Casimir inequalities for the spin-½ Heisenberg trimerized chain

Each cell n ∈ ℤ has spins aₙ, bₙ and cₙ of length ½ (ħ = 1), and

H = Σₙ [2 (aₙ·bₙ + bₙ·cₙ) + 3 cₙ·aₙ₊₁].

Bound the ground-state energy per cell, e, in exact rationals by adding angular momenta.

Bounds and percentage ranges are rounded outwards (lower ends down, upper ends up). The gap and percentages come from the printed bounds.

Averaged over n, let x = ⟨aₙ·bₙ + bₙ·cₙ⟩/2 and y = ⟨cₙ·aₙ₊₁⟩, so that e = 4x + 3y. A block here is two groups of spins, with one coupling inside each and one between them. The pairs in a group of total length A add up to [A(A + 1) − Σs(s + 1)]/2, and groups of lengths A ≥ B have a scalar product in [−B(A + 1), AB]. A block's lowest level, averaged over its images under the lattice's symmetries, is a linear inequality on the means, and a linear program combines these.

Single bonds give x ≥ −3/4 and y ≥ −3/4, so e ≥ −3 − 9/4 = −21/4 = −5.25.

Blocks of three spins:
- b₁·(a₁ + c₁) ≥ −½×(1 + 1), so x ≥ −1/2 (the last optimum had −3/4).
- c₁·(b₁ + a₂) ≥ −½×(1 + 1), so x + y ≥ −1 (was −3/2).
Then e = x + 3(x + y) ≥ −1/2 − 3 = −7/2 = −3.5. An optimal point is x = −1/2, y = −1/2. Such blocks of four, five or six gain nothing in x and y alone.

All two-group blocks of up to six among seven consecutive spins (ordered a₁, b₁, c₁, a₂, …), with 12 unknowns, stay at −7/2.

From above, take products of blocks in which two groups at full length are coupled to their least total spin. The projection theorem gives the moments, and a bond between blocks has their product. Periods of 1, 2 and 3 cells were searched.
- Single spins, repeated every two cells: point a₁, c₁, b₂ up and b₁, a₂, c₂ down. Then x = −1/4 and y = −1/4, so e ≤ −7/4 = −1.75.
- Pairs, repeated every two cells: couple a₁ with b₁ to a singlet, so that ⟨a₁·b₁⟩ = −3/4; likewise c₁ with a₂; likewise b₂ with c₂. Then x = (−2×3/4 + 2×0)/4 = −3/8 and y = (−3/4 + 0)/2 = −3/8, so e ≤ −21/8 = −2.625.
- Up to five spins, repeated every two cells: couple b₁ + a₂ (spin 1) with c₁ + b₂ (spin 1) to a singlet, so that, for example, ⟨b₁·c₁⟩ = −1/2; couple c₂ with a₃ to a singlet, so that ⟨c₂·a₃⟩ = −3/4. Then x = (2×0 − 2×1/2)/4 = −1/4 and y = (−1/2 − 3/4)/2 = −5/8, so e ≤ −23/8 = −2.875.

Numerically, weighted clusters of 13 spins certify e ≥ −3.172 (0.3 s for the best cluster tried), and a matrix-product state of bond dimension 32 certifies e ≤ −3.146 (2 s). The gap between the rational bounds −7/2 and −23/8 is 0.625, about 20% of |e| ≈ 3.146. By the numerical bounds, the rational lower bound's own error is 52 to 57% of that gap.

The matrix-product state has x = −0.390 and y = −0.529 (uncertified). Its excess over −7/2 is the sum of each inequality's slack times its multiplier:

inequality | slack | multiplier | product
x ≥ −1/2 | 0.110 | 1 | 0.110
x + y ≥ −1 | 0.081 | 3 | 0.243

These products, from the rounded means, add up to 0.353.

With coupling J on the y bonds, e = 4x + Jy. The inequalities above give:

J | optimal x, y | e ≥
0 to 4 | −1/2, −1/2 | −2 − (1/2)J
4 to 8 | −1/4, −3/4 | −1 − (3/4)J